Weighted cluster bounds for the Hubbard model on the staggered dimer ladder at n = 3/4

Spin-½ electrons move on an infinite one-dimensional lattice with sites A, B, C and D in each cell. Each cell's bonds, with the far end's cell offset in brackets, are of three types:
  α (strong legs): A–B, D–C(1), with t = 1
  β (weak legs): C–D, B–A(1), with t = 0.8
  γ (rungs): A–C, B–D, with t = 1
Each site has three bonds.

  H = −Σ_bonds t T_ij + Σ_sites U d_i,

with T_ij = Σ_σ (c†_iσ c_jσ + h.c.), n_i = n_i↑ + n_i↓ and d_i = n_i↑ n_i↓. Here U = 4. There are n = 3/4 electrons per site, or 3 per cell, and e is the ground-state energy per site. How well do clusters of 2 to 8 sites, and stars, bound e from below?

Bounds are rounded outwards (lower ones down, upper ones up), and levels are rounded down unless marked “about”. Unless stated otherwise, gaps and percentages come from the printed numbers.

Single bonds. Sharing each site's terms equally among its bonds writes H − μ Σ n_i, with μ = −1.3, as a sum of two-site operators h.
  α, 2 per cell: h = −T_12 + (4/3)(d_1 + d_2) + (13/30)(n_1 + n_2). With N = 0 to 4 electrons the lowest levels are 0, −17/30, 23/15 − (2/3)√10 ≥ −0.5749, 49/30 and 4.4.
  β, 2 per cell: h = −0.8 T_12 + (4/3)(d_1 + d_2) + (13/30)(n_1 + n_2). The levels are 0, −11/30, −0.2, 11/6 and 4.4.
  γ, 2 per cell: the same h as α.
A cell has ⟨Σ n_i⟩ = 3, so e ≥ [2 × (−0.5749) + 2 × (−0.3667) + 2 × (−0.5749) − 1.3 × 3]/4 ≥ −1.7333.

Stars. Give each site its own terms, with μ = 0.5, and half of each of its bonds. Its neighbours then enter through a single orbital 2, with hopping ½√(Σt²).
  Σt² = 2 × 1² + 0.8², so h = −√0.66 T_12 + 4 d_1 − 0.5 n_1, with lowest levels 0, −1.1, −1.6076, 1.25 − 0.05√1489 ≥ −0.6794 and 3 for N = 0 to 4.
So e ≥ [4 × (−1.6076) + 0.5 × 3]/4 = −1.2326.

Upper bounds come from trial states. Uncorrelated sites, filled at random so as to minimize just the on-site terms, have energy 0. A Hartree–Fock state in a tripled cell (local spins up to 0.22, hardly any net spin) gives e ≤ −0.7482. Matrix-product states of bond dimension 16, 40 and 100 give e ≤ −0.8512, −0.8721 and −0.8800. A gap is the distance from a lower bound to −0.8800, relative to the energy 0.8800 gained over the uncorrelated sites.

Anderson's clusters. Averaging a ground state over the lattice's symmetries keeps its energy and gives equivalent terms equal means. All sites are equivalent. So if a cluster operator h has the same total coefficient, for each type of term, as one cell of H − μ Σ n_i, then 4e − 3μ = ⟨h⟩, which is at least the lowest level λ of h over all sectors of particle number and Sᶻ. Each bound has its own best μ, and a cluster's means refer to a mixture of the lowest states of h with the right density. Several clusters (I, II, …) may share h, and then their λ add. In equal sharing, each of them counts once for every symmetric copy that it has per cell. The table gives the lower bound on e when each total is shared equally, and when the shares are optimized. Sites are named by position, so B1 is site B of cell 1.
row | sites | shape | bonds | largest sector | equal weights | optimized | gap | seconds
(a) | A0 B0 C0; A0 C0 D0 | path; path | 1α 1γ; 1β 1γ | 9 | −1.5959 | −1.5096 | 72% | 0.2
(b) | A0 B0 C0 D0 | 4-ring | 1α 1β 2γ | 36 | −1.2232 | −1.2194 | 39% | <0.1
(c) | A0 B0 D0 A1 | star | 1α 1β 1γ | 36 | −1.2845 | −1.1938 | 36% | 0.1
(d) | A0 B0 C0 D0 C1 | 4-ring, one dangling site | 2α 1β 2γ | 100 | −1.1199 | −1.0612 | 21% | 0.2
(e) | A0 B0 C0 D0 A1 C1 | two 4-rings | 2α 2β 3γ | 400 | −1.0226 | −0.9839 | 12% | 0.4
(f) | A0 B0 C0 D0 A1 B1 C1 | two 4-rings, one dangling site | 3α 2β 3γ | 1225 | −1.0376 | −0.9776 | 11% | 2
(g) | A0 B0 C0 D0 A1 B1 C1 D1 | three 4-rings | 3α 3β 4γ | 4900 | −1.0200 | −0.9643 | 9.6% | 9
With equal weights (f) loses to some smaller cluster. Optimized, (e) with 6 sites beats every equal-weight row. At equal size, optimized (c) beats (b) despite having fewer bonds.

Number the sites as listed, from 1. Row (a) has bonds α 12, γ 13 in I and β 23, γ 12 in II. Its optimized weights, at μ = 0.44, round to
  h on I = −2 T_12 − 1.11 T_13 + 4.96 d_1 + 2.79 d_2 + 1.14 d_3 − 0.18 n_1 − 0.23 n_2 − 0.57 n_3.
  h on II = −1.6 T_23 − 0.89 T_12 + 0.91 d_1 + 3.97 d_2 + 2.23 d_3 − 0.46 n_1 − 0.14 n_2 − 0.18 n_3.
With 0, 1, 2, … electrons the lowest levels are about 0.00, −2.54, −4.089, −4.085, −3.33, 0.81, 6.93 on I; 0.00, −2.03, −3.271, −3.268, −2.67, 0.65, 5.55 on II. The proved minima give e ≥ [−4.0891 − 3.2707 + 0.44 × 3]/4 ≥ −1.5100. A separate certificate, not shown, has less rounded coefficients, and its own minima over all particle numbers give −1.5096.

Row (d) has bonds α 12 45, β 34, γ 13 24. Its optimized weights, at μ = 0.57, round to
  h = −0.61 T_12 − 1.39 T_45 − 1.6 T_34 − 0.73 T_13 − 1.27 T_24 + 1.43 d_1 + 1.67 d_2 + 3.51 d_3 + 7.47 d_4 + 1.92 d_5 − 0.14 n_1 − 0.26 n_2 − 0.87 n_3 − 0.9 n_4 − 0.11 n_5.
The levels are about 0.00, −3.29, −5.50, −5.955, −5.955, −5.85, −4.58, −2.87, −0.79, 3.76, 11.44. The proved minimum gives e ≥ [−5.9550 + 0.57 × 3]/4 ≥ −1.0613. A separate certificate with less rounded coefficients gives −1.0612.

Row (e) has bonds α 12 46, β 25 34, γ 13 24 56. Its optimized weights, at μ = 0.5, round to
  h = −2(T_12 + T_46)/2 − 1.6(T_25 + T_34)/2 − 0.95(T_13 + T_56)/2 − 1.05 T_24 + 3.96(d_1 + d_6)/2 + 9.2(d_2 + d_4)/2 + 2.84(d_3 + d_5)/2 − 0.41(n_1 + n_6)/2 − 1.18(n_2 + n_4)/2 − 0.41(n_3 + n_5)/2.
The levels are about 0.00, −2.53, −4.47, −5.05, −5.434, −5.438, −5.35, −4.11, −2.59, −0.49, 1.94, 6.47, 12.00. The proved minimum gives e ≥ [−5.4380 + 0.5 × 3]/4 = −0.9845. A separate certificate with less rounded coefficients gives −0.9839.

Row (f) has bonds α 12 47 56, β 25 34, γ 13 24 57. In its certificate, at μ = 0.54, h is the sum over rows of the coefficient times the average of the operators.
operators | equal share | mean at equal shares (uncertified) | optimized coefficient, rounded
T_ij on α bonds, total −2:
  T_12 | 1/3 | 0.93 | −0.95
  T_47 | 1/3 | 0.94 | −0.94
  T_56 | 1/3 | 1.22 | −0.11
T_ij on β bonds, total −1.6:
  T_25 | 1/2 | 0.94 | −0.87
  T_34 | 1/2 | 1.07 | −0.73
T_ij on γ bonds, total −2:
  T_13 | 1/3 | 0.93 | −0.43
  T_24 | 1/3 | 0.52 | −1.06
  T_57 | 1/3 | 0.73 | −0.51
d_i, total 16:
  d_1 | 1/7 | 0.05 | 1.84
  d_2 | 1/7 | 0.06 | 4.54
  d_3 | 1/7 | 0.06 | 1.42
  d_4 | 1/7 | 0.08 | 4.28
  d_5 | 1/7 | 0.10 | 2.07
  d_6 | 1/7 | 0.03 | −0.06
  d_7 | 1/7 | 0.05 | 1.91
n_i, total −2.16:
  n_1 | 1/7 | 0.75 | −0.21
  n_2 | 1/7 | 0.68 | −0.68
  n_3 | 1/7 | 0.74 | −0.17
  n_4 | 1/7 | 0.76 | −0.64
  n_5 | 1/7 | 0.83 | −0.25
  n_6 | 1/7 | 0.73 | 0.01
  n_7 | 1/7 | 0.77 | −0.22
The levels are about 0.00, −2.55, −4.50, −5.08, −5.46, −5.530, −5.538, −5.540, −5.38, −4.04, −2.28, −0.29, 2.03, 6.38, 11.68. The proved minimum gives e ≥ [−5.5397 + 0.54 × 3]/4 ≥ −0.9800. A separate certificate with less rounded coefficients gives −0.9776. Equal weights let ⟨T_13⟩ exceed ⟨T_24⟩ by 0.41, and the optimum brings both to about 0.66.

Reweighting (f) gains 0.0600, or 38% of its gap at equal weights. By the unrounded bounds of separate runs, reweighting only T_ij gives 36% of that gain, only d_i gives 18% and only n_i gives 6%. Reweighting all but T_ij gives 27%, all but d_i gives 37% and all but n_i gives 73%.

The gap 0.0976 of (f) splits among the terms of H by the difference of their uncertified means:
term | coefficient per site | mean in the bound | in the best trial state | part of the gap
T_ij on α bonds | −0.5 | 1.0310 | 0.9133 | 0.0589
T_ij on β bonds | −0.4 | 0.9181 | 0.6885 | 0.0918
T_ij on γ bonds | −0.5 | 0.6617 | 0.7487 | −0.0435
d_i | 4 | 0.0590 | 0.0566 | −0.0096

Result: −0.9643 ≤ e ≤ −0.8800, a gap of 9.6%. The lower bound comes from row (g), by a separate certificate that is not shown. The best mean-field energy found, −0.7482, is too high by 0.1318 to 0.2161.